Weighted clusters for the spin-1/2 Heisenberg model on a 1/4-depleted body-centred cubic lattice

Spins 1/2 sit on an infinite body-centred cubic lattice with 1/4 of its sites removed. Its 3D cell has three sites (A, B1, B2), and B1(−1,0,0) is B1 shifted by (−1,0,0) cells. Each cell's eight bonds are equivalent, with J = 1: A–B1, A–B1(−1,0,0), A–B1(0,0,−1), A–B1(−1,0,−1), A–B2, A–B2(−1,0,0), A–B2(0,1,0), A–B2(−1,1,0).
H = Σ J Sᵢ·Sⱼ counts each bond once, with ħ = 1. Bound the ground-state energy per site, e.

Bounds are rounded outwards (lower ones down, upper ones up), and a tiny safety margin can shift even round values. Gaps and percentages come from the printed numbers.

Let c be the mean of ⟨S·S⟩ over the bonds. Then e = (8/3)c. Adding angular momenta shows 8c ≥ −5/2 on an eight-arm star. Multiplying by 1/3 gives e ≥ −0.8334.

Any state bounds e from above. These repeat a unit along the given cell vectors, perhaps with commuting or disjoint gates on top, so that interval arithmetic can evaluate them on the infinite lattice.
optimized unit | repeated by | e ≤
three unentangled spins | (1,0,0) (0,1,0) (0,0,1) | −0.6666
three spins with 8 commuting gates exp(−iθSᶻSᶻ), one a bond, in local axes | (1,0,0) (0,1,0) (0,0,1) | −0.7866
one 12-site cluster | (2,0,0) (0,1,1) (0,1,−1) | −0.7418
one 12-site cluster joined by three 4-site gates | (1,1,−1) (1,0,1) (1,−1,−1) | −0.7794

For Anderson's cluster bound, spread one cell's total coupling, 8 for c, over the matching terms in a cluster, to make an operator W. Averaged over its symmetry copies, ⟨W⟩ = 3e in the ground state, so e ≥ λ/3 for its lowest eigenvalue λ. The weights can be tuned, and other terms added with weights that cancel over equivalent places, since neither changes that average. These are six of 50 clusters tried with tuned weights, each the best trade-off of bound and simplicity in its size range, except V, picked as a weaker contrast:
I, B1 with its four neighbours: B1, A, A(1,0,0), A(0,0,1), A(1,0,1)
II, A with six of its eight neighbours and one further site: A, B1(−1,0,−1), B2(−1,0,0), B2(−1,1,0), B1(−1,0,0), A(−1,0,0), B2, B2(0,1,0)
III, A with its eight neighbours and one further site: A, B1(−1,0,−1), B2(−1,0,0), B2(−1,1,0), B1(−1,0,0), A(−1,0,0), B1(0,0,−1), B1, B2, B2(0,1,0)
IV, A with its eight neighbours and four further sites: A, B1, B2, B1(−1,0,0), B1(0,0,−1), B2(−1,0,0), B2(0,1,0), B1(−1,0,−1), B2(−1,1,0), A(0,1,0), A(0,−1,0), A(0,0,1), A(0,0,−1)
V, B1 with its four neighbours and eight further sites: B1, A, A(1,0,0), A(0,0,1), A(1,0,1), B1(1,0,0), B1(−1,0,0), B1(0,0,1), B1(0,0,−1), B2, B2(0,1,0), B2(0,0,1), B2(0,1,1)
VI, a square with ten of its 14 neighbours and two further sites: A, B1, A(1,0,0), B1(0,0,−1), B2, B2(0,1,0), B1(1,0,0), B1(−1,0,0), B1(1,0,−1), B1(−1,0,−1), A(−1,0,0), A(2,0,0), B2(1,0,0), B2(−1,0,0), B2(1,1,0), B2(−1,1,0)

The table has certified lower bounds on e, with the number of free weights in brackets. The gap is from a row's best bound to the best trial state's energy, relative to that energy's magnitude, 0.7866.
cluster | sites | bonds | equal weights | tuned weights | added pair terms | added four-site terms | gap | seconds
I | 5 | 4 | −1.0001 | none free | none free | none free | 27% | <0.1
II | 8 | 10 | −0.9257 | −0.8889 (4) | −0.8889 (6) | −0.8889 (20) | 13% | 0.3
III | 10 | 12 | −0.8793 | −0.8334 (2) | −0.8334 (4) | −0.8334 (31) | 5.9% | 0.3
IV | 13 | 16 | −1.0217 | −0.8334 (1) | none free | none free | 5.9% | 0.5
V | 13 | 20 | −0.9131 | −0.9067 (3) | −0.8926 (5) | −0.8922 (14) | 13% | 1
VI | 16 | 24 | −0.8765 | −0.8288 (2) | −0.8252 (6) | not run | 4.9% | 9
On VI, tuned weights close 53% of the gap from −0.8765 and added pair terms 4.0%. The 10 sites of III beat the 13 of V by 0.0588.

Number the sites of III from 1 to 10. Each row's terms share its weight evenly.
for | terms | equal weight | mean in a ground state of that W | tuned weight
c | 1–2, 1–3, 1–4, 1–5 | 8/3 | −0.306 | 4
c | 1–7, 1–8, 1–9, 1–10 | 8/3 | −0.310 | 4
c | 2–6, 3–6, 4–6, 5–6 | 8/3 | −0.373 | 0
Equal weights let c be −0.373 on 2–6 but −0.306 on the equivalent 1–2. Tuning gives these two terms the weights 0 and 1.0, and both means become −0.312 in a mixture of the tuned W's lowest states. For total Sᶻ = 2, 3, 4, 5, W's lowest levels are −2.5000, −2.5000, −2.5000, 2.0000, and no other sector goes below the least of them. With these rounded weights, interval Cholesky factorization proves W ≥ −2.5001, so e ≥ −0.8334.

The best lower bound is the table's entry for VI with added pair terms, whose certificate isn't printed. So −0.8252 ≤ e ≤ −0.7866, which is 0.1200 to 0.1586 below the unentangled state's −0.6666. Quantum Monte Carlo on 1080 sites at temperature 1/40 gives an uncertified −0.7990 ± 0.0001, 68% of the way from the lower bound to the upper.